Weighted clusters for the spin-1 XXZ model on the anisotropic triangular lattice, J = (1, 0.6), Δ = 1.5

Spins 1 sit on the infinite anisotropic triangular lattice. Its 2D cell has one site (A), and A(0,1) is A shifted by (0,1) cells. Each cell's three bonds form two symmetry classes:
class 1, J₁ = 1: A–A(0,1), A–A(1,−1) (making a connected net)
class 2, J₂ = 0.6: A–A(1,0) (making chains)
H = Σ J (SˣᵢSˣⱼ + SʸᵢSʸⱼ + Δ SᶻᵢSᶻⱼ) counts each bond once, with Δ = 1.5 and ħ = 1. Bound the ground-state energy per site, e.

Bounds are rounded outwards (lower ones down, upper ones up), and the levels in the term-by-term sum down. Unless stated otherwise, gaps and percentages come from the printed numbers.

Let t₁, t₂ be the means of ⟨SˣSˣ + SʸSʸ⟩ over each class and z₁, z₂ those of ⟨SᶻSᶻ⟩ over each class. Then e = 2t₁ + 0.6 t₂ + 3z₁ + 0.9 z₂. One bond splits by its total Sᶻ, with levels −0.75 ± √2.5625, −1.5, −1, 1, 1.5 in class 1; −0.45 ± √0.9225, −0.9, −0.6, 0.6, 0.9 in class 2. Term by term, e ≥ −2 × 2.3508 − 1.4105 = −6.1121.

Any state bounds e from above. These repeat a unit along the given cell vectors, perhaps with commuting or disjoint gates on top, so that interval arithmetic can evaluate them on the infinite lattice.
optimized unit | repeated by | e ≤
two unentangled spins | (1,0) (1,−2) | −2.1 + 10⁻⁶
two spins with 6 commuting gates exp(−iθSᶻSᶻ), one a bond, in local axes | (1,0) (1,−2) | −2.3332
two 9-site clusters | (5,−2) (1,−4) | −2.2829
two 9-site clusters joined by six 3-site gates | (5,−2) (1,−4) | −2.3559

For Anderson's cluster bound, spread one cell's total couplings, 2 for t₁, 0.6 for t₂, 3 for z₁ and 0.9 for z₂, over the matching terms in a cluster, to make an operator W. Averaged over its symmetry copies, ⟨W⟩ = e in the ground state, so e ≥ λ for its lowest eigenvalue λ. The weights can be tuned, and other terms added with weights that cancel over equivalent places, since neither changes that average. These are five of 24 clusters tried with tuned weights, each the best trade-off of bound and simplicity in its size range, except III, picked as a weaker contrast:
I, a class-2 bond with two of its eight neighbours: A, A(1,0), A(0,1), A(1,−1)
II, A with four of its six neighbours: A, A(0,1), A(0,−1), A(1,−1), A(−1,1)
III, a class-2 bond with four of its eight neighbours: A, A(1,0), A(0,−1), A(1,1), A(−1,1), A(2,−1)
IV, A with four of its six neighbours and two further sites: A, A(0,1), A(0,−1), A(1,−1), A(−1,1), A(1,−2), A(−1,2)
V, A with its six neighbours and two further sites: A, A(1,0), A(−1,0), A(0,1), A(0,−1), A(1,−1), A(−1,1), A(1,−2), A(−1,2)

The table has certified lower bounds on e, with the number of free weights in brackets. The gap is from a row's best bound to the best trial state's energy, relative to that energy's magnitude, 2.3559.
cluster | sites | bonds by class | equal weights | tuned weights | added one- and two-site terms | added three-site terms | gap | seconds
I | 4 | 4+1 | −2.8445 | none free | −2.8433 (1) | none free | 21% | 0.4
II | 5 | 4+2 | −2.4876 | none free | −2.4644 (1) | none free | 4.6% | 0.6
III | 6 | 4+1 | −4.4314 | none free | −4.3673 (1) | none free | 85% | 0.8
IV | 7 | 8+2 | −2.5530 | −2.4295 (2) | −2.4184 (8) | −2.4154 (27) | 2.5% | 3
V | 9 | 12+4 | −2.5518 | −2.4150 (6) | −2.4093 (18) | not run | 2.3% | 14
On V, tuned weights close 70% of the gap from −2.5518 and added one- and two-site terms 2.9%. The 5 sites of II beat the 6 of III by 1.9029.

Number the sites of IV from 1 to 7. Each row's terms share its weight evenly.
for | terms | equal weight | mean in a ground state of that W | tuned weight
t₁ | 1–2, 1–3, 1–4, 1–5 | 1 | −0.413 | 1.62
t₁ | 2–7, 3–6, 4–6, 5–7 | 1 | −0.628 | 0.38
t₂ | 2–5, 3–4 | 0.6 | 0.257 | 0.6
z₁ | 1–2, 1–3, 1–4, 1–5 | 1.5 | −0.768 | 2.78
z₁ | 2–7, 3–6, 4–6, 5–7 | 1.5 | −0.787 | 0.22
z₂ | 2–5, 3–4 | 0.9 | 0.741 | 0.9
Equal weights let t₁ be −0.628 on 2–7 but −0.413 on the equivalent 1–2. Tuning gives these two terms the weights 0.095 and 0.41, and both means become −0.401 in a mixture of the tuned W's lowest states. For total Sᶻ = 0, 1, 2, 3, 4, W's lowest levels are −2.4295, −2.4294, −2.3375, −2.2259, −2.0821, and no other sector goes below the least of them. With these rounded weights, interval Cholesky factorization proves W ≥ −2.4296, so e ≥ −2.4296. The table's −2.4295 comes from a separate certificate, with the weights tuned to seven decimals.

That optimum still tells apart operators that the lattice makes equivalent. Added terms equalize the sets (a) and (b) in turn, each the best of up to four tried, using three of the six further free weights.
set | added terms | mean just before its turn | weight
(a) | (Sᶻ₁)² | 0.812 | 0.36
(a) | (Sᶻ₂)², (Sᶻ₃)², (Sᶻ₄)², (Sᶻ₅)² | 0.674 | −0.07
(a) | (Sᶻ₆)², (Sᶻ₇)² | 0.820 | −0.29
(b) | (Sᶻ₁)²(Sᶻ₂)², (Sᶻ₁)²(Sᶻ₄)², (Sᶻ₁)²(Sᶻ₃)², (Sᶻ₁)²(Sᶻ₅)² | 0.707 | −0.44
(b) | (Sᶻ₃)²(Sᶻ₆)², (Sᶻ₅)²(Sᶻ₇)², (Sᶻ₄)²(Sᶻ₆)², (Sᶻ₂)²(Sᶻ₇)² | 0.726 | 0.44
The six earlier weights are now 1.68, 0.32, 0.6, 2.84, 0.16, 0.9. With this rounding, W ≥ −2.4195, so e ≥ −2.4195, a gain of 0.0101. With unrounded weights, the two steps bring 38% and 62% of the gain. The table's −2.4184 comes from a separate certificate, with all eight free weights tuned to seven decimals.

The best lower bound is the table's entry for V with added one- and two-site terms, whose certificate isn't printed. So −2.4093 ≤ e ≤ −2.3559, which is 0.2559 to 0.3093 below the unentangled state's −2.1. Diagonalizing 10 sites with periods (4,−2) (1,2) gives an uncertified −2.3728.
uncertified mean | optimum of cluster V | best trial state | difference × coefficient in e
t₁ | −0.3604 | −0.2723 | 0.1762
t₂ | 0.0504 | 0.0641 | 0.0082
z₁ | −0.8001 | −0.8725 | −0.2172
z₂ | 0.7573 | 0.8531 | 0.0862
The last column adds up to 0.0534, which is cluster V's gap.

Retuning cluster IV, without added terms, at other values of Δ gives these bounds, beside its uncertified means:
Δ | e ≥ | t₁ | t₂ | z₁ | z₂
0 | −1.6249 | −1.03 | 0.72 | −0.13 | 0.12
0.5 | −1.7451 | −0.70 | −0.18 | −0.17 | −0.25
1 | −2.0415 | −0.53 | −0.49 | −0.27 | −0.25
2 | −3.0379 | −0.25 | 0.06 | −0.92 | 0.94
2.5 | −3.6924 | −0.20 | 0.04 | −0.95 | 0.96
3.5 | −5.0400 | −0.14 | 0.02 | −0.97 | 0.98
Used as a trial state at another Δ, the original ground state has energy e + (2z₁ + 0.6 z₂)(Δ − 1.5), which can't be below that row's bound. Since e ≤ −2.3559, Δ = 2.5 gives 2z₁ + 0.6 z₂ ≥ (−3.6924 + 2.3559)/1 ≥ −1.337 and Δ = 1 gives 2z₁ + 0.6 z₂ ≤ (−2.0415 + 2.3559)/(−0.5) ≤ −0.628.